Magnetization curves of an Ising model on the bcc lattice, with J₁, J₂, J₃ and J₅

The infinite bcc lattice consists of the integer points (x, y, z) with all three coordinates even or all odd, with metric R² = x² + y² + z². Each site has a spin σ = ±1, and H = Σ J σᵢσⱼ, counting each pair once, with couplings labelled by symmetry class.

class | R² | example | pairs per site
1 | 3 | (0,0,0) to (1,1,1) | 4
2 | 4 | (0,0,0) to (2,0,0) | 3
3 | 8 | (0,0,0) to (2,2,0) | 6
5 | 12 | (0,0,0) to (2,2,2) | 4

Bound the least energy per site E₀ at each magnetization M from 0 to 1, for (J₁, J₂, J₃, J₅) = (8, 2, −3, 1), (4, −2, 3, 3), (6, 5, 1, 5) and (6, −3, 3, 1).

With spatial averages M = ⟨σ⟩ and C = ⟨σᵢσⱼ⟩, the energy per site is E = 4J₁C₁ + 3J₂C₂ + 6J₃C₃ + 4J₅C₅. An inequality that holds in every state of a small cluster can be averaged over all the cluster's symmetry images. That makes it a linear constraint on these moments in any configuration, periodic or not. Below, a, b, c, … are the values on a cluster's sites, in order, and brackets give the classes of their pairs. Coexisting domains of two structures attain the chord between their points (M, E). Kanamori's method proves a chord to be E₀ by writing E minus the chord as a sum of nonnegative terms.

For (8, 2, −3, 1), E = 32C₁ + 6C₂ − 18C₃ + 4C₅. A search of periodic cells suggests these structures, with moments (M, C₁, C₂, C₃, C₅):
I: σ = −1 only where x ≡ 0 mod 2 (2-site cell, B2 order); (0, −1, 1, 1, 1); E = −40
II: σ = −1 only where x + y + z ≡ 0 mod 4 (4-site cell, D0₃ order); (1/2, 0, 0, 1, 0); E = −18
III: σ = +1 everywhere; (1, 1, 1, 1, 1); E = 24

On the pair a (0,0,0), b (1,1,1) [in class 1], L₁ = ⟨(1−a)(1−b)⟩ = 1 − 2M + C₁ ≥ 0.
On the right triangle a (0,0,0), b (2,2,0), c (0,0,2) [ac in class 2; ab in 3; bc in 5], ⟨(b+c−a)²⟩ = 3 − 2C₂ − 2C₃ + 2C₅ ≥ 1, as the sum is odd, so L₂ = 1 − C₂ − C₃ + C₅ ≥ 0.
On the tetrahedron a (0,0,0), b (2,0,0), c (1,−1,1), d (1,1,1) [ac, ad, bc, bd in 1; ab, cd in 2], ⟨(a+b+c+d−1)²⟩ = 5 − 8M + 8C₁ + 4C₂ ≥ 1, so L₃ = 1 − 2M + 2C₁ + C₂ ≥ 0.
Chord I–II is exact, as E − (44M − 40) = 12L₁ + 4L₂ + 10L₃ + 14(1 − C₃) ≥ 0.
On (0,0,0), (2,0,0) [in class 2], L₄ = ⟨(1−a)(1−b)⟩ = 1 − 2M + C₂ ≥ 0.
Chord II–III is exact, as E − (84M − 60) = 32L₁ + 4L₂ + 10L₄ + 14(1 − C₃) ≥ 0.

So in a field, with energy E − hM, M = 0 for 0 < h < 44, M = 1/2 for 44 < h < 84 and M = 1 for h > 84. A linear program at fixed M also bounds E₀, starting from the range that the one-site moment leaves each term alone (Fréchet's inequalities). The table gives its bound at the M of I and II as larger clusters are admitted, and the worst gap there, relative to the 40 by which I beats a random arrangement with the same M, which has E = 0.

M | 0 | 1/2 | gap
each term alone (Fréchet) | −60 | −18 | 50%
plus L on ≤ 3 sites | −60 | −18 | 50%
plus L on ≤ 4 sites | −40 | −18 | 0

For (4, −2, 3, 3), E = 16C₁ − 6C₂ + 18C₃ + 12C₅. The candidates are:
IV: σ = −1 only where z ≡ 0, 1 mod 4 (4-site cell, B11 order); (0, 0, 1/3, −1/3, −1); E = −20
V: σ = −1 only at (1,1,−1), (0,0,0), (0,0,2), (1,1,3), (3,1,3), (0,0,6), with periods (0,2,0), (4,0,0), (1,1,7) (14-site cell); (1/7, −1/7, 1/3, −5/21, −5/7); E = −120/7
VI: σ = −1 only where z ≡ 0 mod 3 (3-site cell, C11b order); (1/3, −1/3, 5/9, 1/9, −1/3); E = −32/3
VII: σ = −1 only where 2x + z ≡ 0 mod 5 (5-site cell); (3/5, 1/5, 7/15, 1/5, 1/5); E = 32/5
III: M = 1, E = 40

On (0,0,0), (2,2,2) [in class 5], L₅ = ⟨(1−a)(1−b)⟩ = 1 − 2M + C₅ ≥ 0.
On (0,0,0), (1,1,1), (2,2,2) [ab, bc in 1; ac in 5], (a+b+c)² ≥ 1 gives L₆ = 1 + 2C₁ + C₅ ≥ 0.
On the regular tetrahedron a (0,0,0), b (2,2,0), c (2,0,2), d (0,2,2) [all pairs in class 3], ⟨(a+b+c+d−1)²⟩ = 5 − 8M + 12C₃ ≥ 1, so L₇ = 1 − 2M + 3C₃ ≥ 0.
On the tetrahedron a (0,0,0), b (2,0,0), c (0,2,0), d (0,0,2) [ab, ac, ad in 2; bc, bd, cd in 3], ⟨(b+c+d−a−1)²⟩ = 5 − 4M − 6C₂ + 6C₃ ≥ 1, so L₈ = 2 − 2M − 3C₂ + 3C₃ ≥ 0.
Chord IV–V is exact, as E − (20M − 20) = 4L₅ + 8L₆ + 4L₇ + 2L₈ ≥ 0.
On a (−1,−1,−1), b (1,1,−1), c (0,0,0), d (2,0,0), e (0,2,0), f (1,−1,1), g (−1,1,1), k (0,0,2), add these lines, whose means follow the arrows:
  −(b + d + e + f + g + k) → −6M
  ac + bd + be + df + eg + fk + gk → 7C₁
  −(cd + ce + ck) → −3C₂
  2(de + dk + ek) + bf + bg + fg → 9C₃
  bk + dg + ef − (ad + ae + ak) → 0, in a further class 4, with R² = 11
Over 2⁸ states the least sum is −5, so L₉ = 5 − 6M + 7C₁ − 3C₂ + 9C₃ ≥ 0.
Chord V–VI is exact, as E − (34M − 22) = 11L₅ + L₆ + 2L₉ ≥ 0.
On the centred tetrahedron a (0,0,0), b (2,2,0), c (1,1,1), d (2,0,2), e (0,2,2) [ac, bc, cd, ce in 1; ab, ad, ae, bd, be, de in 3], ⟨(a+b+c+d+e−2)²⟩ = 9 − 20M + 8C₁ + 12C₃ ≥ 1, so L₁₀ = 2 − 5M + 2C₁ + 3C₃ ≥ 0.
Chord VI–VII is exact, as E − (64M − 32) = 8L₁ + 12L₅ + 2L₈ + 4L₁₀ ≥ 0.
On (0,0,0), (2,2,0) [in class 3], L₁₁ = ⟨(1−a)(1−b)⟩ = 1 − 2M + C₃ ≥ 0.
Chord VII–III is exact, as E − (84M − 44) = 16L₁ + 12L₅ + 2L₈ + 12L₁₁ ≥ 0.
So M = 0 for 0 < h < 20, M = 1/7 for 20 < h < 34, M = 1/3 for 34 < h < 64, M = 3/5 for 64 < h < 84 and M = 1 for h > 84. At M = 0 the linear program's bound, with Fréchet's inequalities always kept, drops from −20 to −716/31 without L₆, −22 without L₇ and −264/13 without L₈. No other single L matters there.

For (6, 5, 1, 5), E = 24C₁ + 15C₂ + 6C₃ + 20C₅. The candidates are:
VIII: σ = −1 only where x + y + z ≡ 0, 1 mod 4 (4-site cell, B32 order); (0, 0, −1, 1, −1); E = −29
IX: σ = −1 only where 3x + 5y + z ≡ 0, 1, 4, 5, 8, 9, 13, 16 mod 20 (20-site cell); (1/5, 0, −3/5, 3/5, −3/5); E = −87/5
X: σ = −1 only where 3x + 3y + 2z ≡ 0, 2 mod 12 (6-site cell); (1/3, 0, −1/3, 5/9, −1/3); E = −25/3
XI: σ = −1 only where x + y + z ≡ 0, 3 mod 7 (7-site cell); (3/7, 0, −1/7, 5/7, −1/7); E = −5/7
XII: σ = −1 only where x + y + z ≡ 0 mod 5 (5-site cell); (3/5, 1/5, 1/5, 3/5, 1/5); E = 77/5
XIII: σ = −1 only where 2x − y + 2z ≡ 0 mod 7 (7-site cell); (5/7, 3/7, 3/7, 11/21, 3/7); E = 199/7
XIV: σ = −1 only where 4x − y + 2z ≡ 0 mod 9 (9-site cell); (7/9, 5/9, 5/9, 5/9, 5/9); E = 325/9
III: M = 1, E = 65

On the octahedron a (1,1,−1), b (0,0,0), c (2,0,0), d (0,2,0), e (2,2,0), f (1,1,1) [ab, ac, ad, ae, bf, cf, df, ef in 1; af, bc, bd, ce, de in 2; be, cd in 3], ⟨(a+b+c+d+e+f−1)²⟩ = 7 − 12M + 16C₁ + 10C₂ + 4C₃ ≥ 1, so L₁₂ = 3 − 6M + 8C₁ + 5C₂ + 2C₃ ≥ 0.
Chord VIII–IX is exact, as E − (58M − 29) = 20L₅ + 3L₁₂ ≥ 0.
On a (0,0,0), b (2,0,0), c (0,2,0), d (2,2,0), e (1,1,1), f (0,0,2), g (2,0,2), k (0,2,2), l (2,2,2) [ae, be, ce, de, ef, eg, ek, el in 1; ab, ac, af, bd, bg, cd, ck, dl, fg, fk, gl, kl in 2; ad, ag, ak, bc, bf, bl, cf, cl, dg, dk, fl, gk in 3; al, bk, cg, df in 5], ⟨(a+b+c+d+e+f+g+k+l−2)²⟩ = 13 − 36M + 16C₁ + 24C₂ + 24C₃ + 8C₅ ≥ 1, so L₁₃ = 3 − 9M + 4C₁ + 6C₂ + 6C₃ + 2C₅ ≥ 0.
On a (1,1,−1), b (0,0,0), c (2,0,0), d (0,2,0), e (2,2,0), f (1,−1,1), g (1,1,1), k (0,0,2), l (2,0,2), add:
  −3(a + b + c + f) − 4(d + e + k + l) − 6g → −34M
  2(ad + ae + bg + cg + dg + eg + fk + fl + gk + gl) + ab + ac + bf + cf → 24C₁
  2(ag + de + fg + kl) + bc + bd + bk + ce + cl → 13C₂
  be + bl + cd + ck + dk + el − af → 5C₃
  dl + ek → 2C₅
Over 2⁹ states the least sum is −14, so L₁₄ = 14 − 34M + 24C₁ + 13C₂ + 5C₃ + 2C₅ ≥ 0.
Chord IX–X is not proved: E − (68M − 1865/59) = (280/59)L₃ + (11/59)L₄ + (1052/59)L₅ + (34/59)L₁₃ + (30/59)L₁₄ ≥ 0 falls 36/59 short, at moments (19/59, 0, −21/59, 27/59, −21/59) for which no structure was found.
On the sites of L₁₂, ⟨(a+b+c+d+e+f−3)²⟩ = 15 − 36M + 16C₁ + 10C₂ + 4C₃ ≥ 1, so L₁₅ = 7 − 18M + 8C₁ + 5C₂ + 2C₃ ≥ 0.
On the sites of L₁₄, add:
  −3(a + f) − 6(b + c + g) − 7(d + e + k + l) → −52M
  2(ad + ae + bg + cg + dg + eg + fk + fl + gk + gl) + ab + ac + bf + cf → 24C₁
  3(de + kl) + 2(bc + bd + bk + ce + cl) + ag + fg → 18C₂
  2(be + bl + cd + ck + dk + el) − 2af → 10C₃
  2(dl + ek) → 4C₅
Over 2⁹ states the least sum is −20, so L₁₆ = 10 − 26M + 12C₁ + 9C₂ + 5C₃ + 2C₅ ≥ 0.
Chord X–XI is not proved: E − (80M − 143/4) = (35/48)L₄ + (73/4)L₅ + (7/12)L₁₄ + (13/16)L₁₅ + (7/24)L₁₆ ≥ 0 falls 3/4 short, at moments (3/8, 0, −1/4, 1/2, −1/4) for which no structure was found.
Chord XI–XII is exact, as E − (94M − 41) = 20L₅ + 3L₁₅ ≥ 0.
On the sites of L₁₃, ⟨(a+b+c+d+e+f+g+k+l−6)²⟩ = 45 − 108M + 16C₁ + 24C₂ + 24C₃ + 8C₅ ≥ 1, so L₁₇ = 11 − 27M + 4C₁ + 6C₂ + 6C₃ + 2C₅ ≥ 0.
On the sites of L₁₄, add:
  −5(a + f) − 10(b + c + d + e + g + k + l) → −80M
  2(ad + ae + bg + cg + dg + eg + fk + fl + gk + gl) + ab + ac + bf + cf → 24C₁
  2(bc + bd + bk + ce + cl + de + kl) + ag + fg → 16C₂
  2(be + bl + cd + ck + dk + el) − 2af → 10C₃
  2(dl + ek) → 4C₅
Over 2⁹ states the least sum is −34, so L₁₈ = 17 − 40M + 12C₁ + 8C₂ + 5C₃ + 2C₅ ≥ 0.
Chord XII–XIII is not proved: E − (114M − 2087/39) = (32/3)L₁ + (75/13)L₄ + (688/39)L₅ + (4/39)L₁₇ + (14/13)L₁₈ ≥ 0 falls 20/39 short, at moments (25/39, 11/39, 11/39, 19/39, 11/39) for which no structure was found.
Chord XIII–XIV is exact, as E − (121M − 58) = 20L₁ + 9L₄ + 18L₅ + L₁₇ ≥ 0.
Chord XIV–III is exact, as E − (130M − 65) = 24L₁ + 15L₄ + 20L₅ + 6L₁₁ ≥ 0.
So M = 0 for 0 < h < 58, M = 7/9 for 121 < h < 130 and M = 1 for h > 130. This leaves out the structures next to an unproved chord. At M = 0 the linear program's bound drops from −29 to −30 without L₁₂. No other single L matters there.

For (6, −3, 3, 1), E = 24C₁ − 9C₂ + 18C₃ + 4C₅. The candidates are:
XV: σ = −1 only where 3x − z ≡ 0, 2 mod 8 (4-site cell); (0, −1/2, 1/3, 0, 0); E = −15
VI: M = 1/3, E = −37/3
VII: M = 3/5, E = 5
III: M = 1, E = 37

On the sites of L₁₀, ⟨(a+b+2c+d+e−1)²⟩ = 9 − 12M + 16C₁ + 12C₃ ≥ 1, so L₁₉ = 2 − 3M + 4C₁ + 3C₃ ≥ 0.
On a (0,0,0), b (2,0,0), c (0,2,0), d (1,1,1), e (0,0,2) [ad, bd, cd, de in 1; ab, ac, ae in 2; bc, be, ce in 3], ⟨(b+c+d+e−a)²⟩ = 5 + 4C₁ − 6C₂ + 6C₃ ≥ 1, so L₂₀ = 2 + 2C₁ − 3C₂ + 3C₃ ≥ 0.
On a (1,1,−1), b (0,0,0), c (2,0,0), d (0,2,0), e (2,2,0), f (1,−1,1), g (−1,1,1), k (1,1,1), l (3,1,1), m (1,3,1), o (0,0,2), p (2,0,2), r (0,2,2), s (2,2,2), t (1,1,3), add:
  −(b + c + d + e + o + p + r + s) − 2(a + f + g + l + m + t) → −20M
  ab + ac + ad + ae + bf + bg + bk + cf + ck + cl + dg + dk + dm + ek + el + em + fo + fp + go + gr + ko + kp + kr + ks + lp + ls + mr + ms + ot + pt + rt + st → 32C₁
  −2(ak + fk + gk + kl + km + kt) → −12C₂
  2(af + ag + al + am + fg + fl + ft + gm + gt + lm + lt + mt) + be + bp + br + cd + co + cs + do + ds + ep + er + os + pr → 36C₃
Over 2¹⁵ states the least sum is −20, so L₂₁ = 5 − 5M + 8C₁ − 3C₂ + 9C₃ ≥ 0.
Chord XV–VI is exact, as E − (8M − 15) = 4L₆ + L₁₉ + 2L₂₀ + L₂₁ ≥ 0.
Chord VI–VII is exact, as E − (65M − 34) = 18L₁ + 4L₅ + 3L₈ + 3L₁₀ ≥ 0.
Chord VII–III is exact, as E − (80M − 43) = 24L₁ + 4L₅ + 3L₈ + 9L₁₁ ≥ 0.
So M = 0 for 0 < h < 8, M = 1/3 for 8 < h < 65, M = 3/5 for 65 < h < 80 and M = 1 for h > 80.

The searches whose results were kept took 2 s.